Pair creation of bosons on a tree of six sites

The a are boson annihilation operators. Enclose the lowest eigenvalue E₀ of
  (a) H = 10a₁†a₁ + 7a₂†a₂ + 12a₃†a₃ + 12a₄†a₄ + 12a₅†a₅ + 12a₆†a₆ + (3a₁a₂ + 3a₂a₃ + a₃a₄ + 3a₄a₅ + 3a₄a₆ + h.c.)
  (b) H = 9a₁†a₁ + 11a₂†a₂ + 11a₃†a₃ + 11a₄†a₄ + 9a₅†a₅ + 9a₆†a₆ + (4a₁a₂ + 4a₂a₃ + 4a₃a₄ + 2a₄a₅ + 2a₄a₆ + h.c.)
  (c) H = 4a₁†a₁ + 8a₂†a₂ + 8a₃†a₃ + 8a₄†a₄ + 8a₅†a₅ + 8a₆†a₆ + (2a₁a₂ + a₂a₃ + 2a₃a₄ + a₄a₅ + a₄a₆ + h.c.)

Bounds are rounded outwards (lower ones down, upper ones up). Percentages come from the rounded numbers as printed.

(a) Write |A|² for A†A, and share each pair term between the squares of its two sites:
  |9a₁ + 2a₂†|² = 4 + 81a₁†a₁ + 4a₂†a₂ + (18a₁a₂ + h.c.)
  |a₁† + 6a₂ + a₃†|² = 2 + a₁†a₁ + 36a₂†a₂ + a₃†a₃ + (6a₁a₂ + a₃†a₁ + 6a₂a₃ + h.c.)
  |4a₂† + 22a₃ + a₄†|² = 17 + 16a₂†a₂ + 484a₃†a₃ + a₄†a₄ + (88a₂a₃ + 4a₄†a₂ + 22a₃a₄ + h.c.)
  |a₃† + 22a₄ + 3a₅† + 3a₆†|² = 19 + a₃†a₃ + 484a₄†a₄ + 9a₅†a₅ + 9a₆†a₆ + (22a₃a₄ + 3a₅†a₃ + 3a₆†a₃ + 66a₄a₅ + 66a₄a₆ + 9a₆†a₅ + h.c.)
  |3a₄† + 22a₅|² = 9 + 9a₄†a₄ + 484a₅†a₅ + (66a₄a₅ + h.c.)
  |3a₄† + 22a₆|² = 9 + 9a₄†a₄ + 484a₆†a₆ + (66a₄a₆ + h.c.)
Subtracting these from H with weights 1/9, 1/6, 1/44, 1/44, 1/44, 1/44 leaves R, where
  396R = −794 + 330a₁†a₁ + 76a₂†a₂ + 321a₃†a₃ + 225a₄†a₄ + 315a₅†a₅ + 315a₆†a₆ − (66a₃†a₁ + 36a₄†a₂ + 27a₅†a₃ + 27a₆†a₃ + 81a₆†a₅ + h.c.).
Its quadratic part is diagonally dominant, hence nonnegative, so E₀ ≥ −397/198 ≥ −2.0051.

For an upper bound, take (16 − 3a₁†a₂† − 2a₂†a₃† − a₃†a₄† − 2a₄†a₅† − 2a₄†a₆†)|0⟩. With amplitudes v₀ and vᵢⱼ, pair couplings g and frequencies ω, the energy is 2v₀Σ gᵢⱼvᵢⱼ + Σ (ωᵢ + ωⱼ)vᵢⱼ² over the squared norm. So ⟨H⟩ = [32·(−28) + 17·9 + 19·4 + 24 + 24·4 + 24·4]/278 = −451/278 ≤ −1.6223.

Hence −2.0051 ≤ E₀ ≤ −1.6223, a gap of 24% of the trial energy's depth below the vacuum (at 0). Numerically (uncertified) E₀ ≈ −1.8889, so the upper bound has 70% of the slack.

(b) Take
  |4a₁ + a₂†|² = 1 + 16a₁†a₁ + a₂†a₂ + (4a₁a₂ + h.c.)
  |2a₁† + 9a₂ + 2a₃†|² = 8 + 4a₁†a₁ + 81a₂†a₂ + 4a₃†a₃ + (18a₁a₂ + 4a₃†a₁ + 18a₂a₃ + h.c.)
  |2a₂† + 9a₃ + 2a₄†|² = 8 + 4a₂†a₂ + 81a₃†a₃ + 4a₄†a₄ + (18a₂a₃ + 4a₄†a₂ + 18a₃a₄ + h.c.)
  |2a₃† + 10a₄ + a₅† + a₆†|² = 6 + 4a₃†a₃ + 100a₄†a₄ + a₅†a₅ + a₆†a₆ + (20a₃a₄ + 2a₅†a₃ + 2a₆†a₃ + 10a₄a₅ + 10a₄a₆ + a₆†a₅ + h.c.)
  |a₄† + 8a₅|² = 1 + a₄†a₄ + 64a₅†a₅ + (8a₄a₅ + h.c.)
  |a₄† + 8a₆|² = 1 + a₄†a₄ + 64a₆†a₆ + (8a₄a₆ + h.c.)
Subtracting these from H with weights 1/2, 1/9, 1/9, 1/10, 1/8, 1/8 leaves R, where
  180R = −563 + 100a₁†a₁ + 190a₂†a₂ + 208a₃†a₃ + 55a₄†a₄ + 162a₅†a₅ + 162a₆†a₆ − (80a₃†a₁ + 80a₄†a₂ + 36a₅†a₃ + 36a₆†a₃ + 18a₆†a₅ + h.c.).
The quadratic part of 180R is 4|5a₁ − 4a₃|² + (5/11)|−16a₂ + 11a₄|² + (810/11)|a₂|² + 9|4a₃ − a₅ − a₆|² + (9/17)|17a₅ − 3a₆|² + (2520/17)|a₆|², so E₀ ≥ −563/180 ≥ −3.1278.

For an upper bound, take (12 − 2a₁†a₂† − 2a₂†a₃† − 2a₃†a₄† − a₄†a₅† − a₄†a₆†)|0⟩. So ⟨H⟩ = [24·(−28) + 20·4 + 22·4 + 22·4 + 20 + 20]/158 = −188/79 ≤ −2.3797.

Hence −3.1278 ≤ E₀ ≤ −2.3797, a gap of 31% of the trial energy's depth below the vacuum (at 0). Numerically E₀ ≈ −2.9282, so the upper bound has 73% of the slack.

(c) Take
  |6a₁ + a₂†|² = 1 + 36a₁†a₁ + a₂†a₂ + (6a₁a₂ + h.c.)
  |3a₁† + 14a₂ + a₃†|² = 10 + 9a₁†a₁ + 196a₂†a₂ + a₃†a₃ + (42a₁a₂ + 3a₃†a₁ + 14a₂a₃ + h.c.)
  |a₂† + 14a₃ + 2a₄†|² = 5 + a₂†a₂ + 196a₃†a₃ + 4a₄†a₄ + (14a₂a₃ + 2a₄†a₂ + 28a₃a₄ + h.c.)
  |2a₃† + 14a₄ + a₅† + a₆†|² = 6 + 4a₃†a₃ + 196a₄†a₄ + a₅†a₅ + a₆†a₆ + (28a₃a₄ + 2a₅†a₃ + 2a₆†a₃ + 14a₄a₅ + 14a₄a₆ + a₆†a₅ + h.c.)
  |a₄† + 14a₅|² = 1 + a₄†a₄ + 196a₅†a₅ + (14a₄a₅ + h.c.)
  |a₄† + 14a₆|² = 1 + a₄†a₄ + 196a₆†a₆ + (14a₄a₆ + h.c.)
Subtracting these from H with weights 1/12, 1/28, 1/28, 1/28, 1/28, 1/28 leaves R, where
  84R = −76 + 57a₁†a₁ + 74a₂†a₂ + 69a₃†a₃ + 66a₄†a₄ + 81a₅†a₅ + 81a₆†a₆ − (9a₃†a₁ + 6a₄†a₂ + 6a₅†a₃ + 6a₆†a₃ + 3a₆†a₅ + h.c.).
Its quadratic part is diagonally dominant, hence nonnegative, so E₀ ≥ −19/21 ≥ −0.9048.

For an upper bound, take (15 − 2a₁†a₂† − a₂†a₃† − 2a₃†a₄† − a₄†a₅† − a₄†a₆†)|0⟩. So ⟨H⟩ = [30·(−11) + 12·4 + 16 + 16·4 + 16 + 16]/236 = −85/118 ≤ −0.7203.

Hence −0.9048 ≤ E₀ ≤ −0.7203, a gap of 26% of the trial energy's depth below the vacuum (at 0). Numerically E₀ ≈ −0.7958, so the lower bound has 59% of the slack.